Rabi-coupled bosons on the triangular tube at filling 1/2

Each site of the infinite triangular tube (three legs, joined by a triangle of rungs at every step) holds any number of bosons a and b, with n = n_a + n_b. A site has 2 leg bonds and 2 rung bonds.
H = −Σ_leg K_ij − 2 Σ_rung K_ij + Σ u_i, with K_ij = a_i†a_j + b_i†b_j + h.c. and u = 20n_a(n_a − 1) + 20n_b(n_b − 1) − 5(a†b + b†a).
Bound e, the lowest energy per site at mean density ⟨n⟩ = 1/2.

Bounds and percentage ranges are rounded outwards (lower ends down, upper ends up). Gaps and other percentages come from the printed numbers.

Anderson's bound writes H as a sum of overlapping cluster Hamiltonians h, each at least its lowest level. A chemical potential handles the density: replacing u by v = u + 7n shifts e by 3.5. Each h conserves N = Σ n, so small N can be diagonalized (levels at or near the minimum are rounded down, to certified floors). For the tail of large N, h is bounded by a sum of one-site floors, since ±K_ij ≤ n_i + n_j, and minimizing over the composition, with a†b + b†a ≤ n, gives u ≥ 10n² − 25n.
A leg bond has h = −K₁₂ + (1/6)(v₁ + v₂). On |b, b⟩, |a, b⟩, |a, a⟩, |b², 0⟩, |ab, 0⟩, |a², 0⟩ (symmetrized) it is [7/3, −(5/6)√2, 0, −2, 0, 0; −(5/6)√2, 7/3, −(5/6)√2, 0, −2, 0; 0, −(5/6)√2, 7/3, 0, 0, −2; −2, 0, 0, 9, −(5/6)√2, 0; 0, −2, 0, −(5/6)√2, 7/3, −(5/6)√2; 0, 0, −2, 0, −(5/6)√2, 9]. For N = 0…4 the lowest levels are 0, −0.6667, −0.635, 0.355, 2.477. For whole n the floor is (5/3)n² − 4n ≥ 5n − 12 on each end, so h ≥ 5N − 24, which is at least 1 from N = 5 on.
A rung bond has 2 times the h of a leg bond.
So e ≥ −3.5 − 0.6667 − 1.3334 ≥ −5.501.

For the star of bonds around a site, let h be 0.56u + 4.36n at the centre, plus the mean of 0.15u + 1.23n − K over its 2 leg neighbours, plus the mean of 0.29u + 2.52n − 2K over its 2 rung neighbours. For N = 0…5 the lowest levels are 0, −0.663, −0.8994, −0.895, −0.678, −0.217, and none is below 0.503 from there to N = 12. For whole n the floor is 5.6n² − 12.64n ≥ 3n − 10.04 on the centre, 0.75n² − 1.76n ≥ 3n − 7.53 on each of 2 tips and 1.45n² − 3.365n ≥ 3n − 6.93 on each of 2 tips, so h ≥ 3N − 38.96, which is at least 0.04 from N = 13 on. The stars add up to H with u replaced by u + 8.11n, so e ≥ −4.055 − 0.8994 ≥ −4.955.

Trial states bound e from above. The best Gutzwiller product of one-site states that was found has probabilities P(0), P(1), … ≈ 0.541, 0.419, 0.040, <0.001, … with |⟨a⟩| = 0.46 and |⟨b⟩| = 0.46. From its unrounded amplitudes, on-site energy −2.1286 and hopping −2.55 give e ≤ −4.678. Products of clusters of 2 sites, holding 1/6 of the leg bonds and 1/3 of the rung bonds, give −4.701. Matrix-product states of bond dimension 2, 4, 8 and 12 give −4.794, −4.815, −4.821 and −4.822.

In the table, a cluster's bonds first have equal weights within a class, each with its share of its ends. Then each u, n and bond gets its own weight. The chemical potential is optimized for every entry. Sectors up to the listed N (lower for a row's smaller clusters) are certified one by one, on symmetric states, which hold the lowest level by Perron–Frobenius. A star's rim is the bonds among its tips. Gaps from the reweighted bounds to −4.822 are relative to T = 2.63, the size of the hopping energy in the matrix-product state.
clusters | sites | N ≤ | states in the largest sector | e ≥ (equal) | e ≥ (reweighted) | gap | seconds
bonds | 2, 2 | 18 | 670 | −5.501 | −5.501 | 26% | 0.8
pairs of adjacent bonds of one class | 3, 3 | 8 | 671 | −5.098 | −5.097 | 10% | 0.4
triangles + leg bonds | 3, 2 | 8 | 242 | −5.218 | −5.150 | 12% | 0.1
4-rings | 4 | 10 | 4904 | −5.095 | −5.095 | 10% | 0.3
stars | 5 | 13 | 138644 | −4.956 | −4.952 | 4.9% | 58
stars with their rims | 5 | 13 | 138644 | −4.960 | −4.949 | 4.8% | 54

Once averaged over the lattice's symmetries, a state has the same ⟨n⟩, ⟨u⟩ and ⟨K⟩ throughout each class, and reweighting exploits that. The optimum of the equally weighted stars with their rims has these uncertified averages:
part | averages | its best share of the class's u or K
α: 1 site of degree 4 | ⟨n⟩ = 0.50, ⟨u⟩ = −2.22 | 0.50
β: 2 sites of degree 1 | ⟨n⟩ = 0.45, ⟨u⟩ = −2.07 | 0.15
γ: 2 sites of degree 2 | ⟨n⟩ = 0.51, ⟨u⟩ = −2.29 | 0.35
2 leg bonds α–β | ⟨K⟩ = 0.86 | 1.00
2 rung bonds α–γ | ⟨K⟩ = 0.92 | 0.87
1 rung bond γ–γ | ⟨K⟩ = 0.96 | 0.13
After reweighting, ⟨u⟩ = −2.22 on sites, ⟨K⟩ = 0.88 on leg bonds and ⟨K⟩ = 0.92 on rung bonds. Leaving the weights of n, of u or of the bonds unoptimized gives −4.957, −4.954 or −4.957. With all weights free, also making equivalent sites agree on every P(n) up to n = 4 adds nothing visible. At the reweighted optimum (−4.949) the 5-site cluster has N = 2 and 3 with weights 0.50 and 0.50, and P(n) ≈ 0.531, 0.439, 0.030, <0.001, … on a site of degree 4, against 0.534, 0.433, 0.033, <0.001, … in the matrix-product state. Thus −4.949 ≤ e ≤ −4.822, and the Gutzwiller bound is too high by 5.4% to 11% of T.

With the hopping scaled by s, using reweighted 4-rings:
s | e ≥ | Gutzwiller e ≤
1/4 | −3.093 | −2.931
1/2 | −3.735 | −3.462
3/4 | −4.406 | −4.053
5/4 | −5.796 | −5.325
3/2 | −6.506 | −5.987
2 | −7.944 | −7.341
As e is concave in s, the true hopping energy at s = 1 is at least (−7.944 + 4.822)/1 = −3.122 and at most (−4.822 + 3.093)/0.75 < −2.305.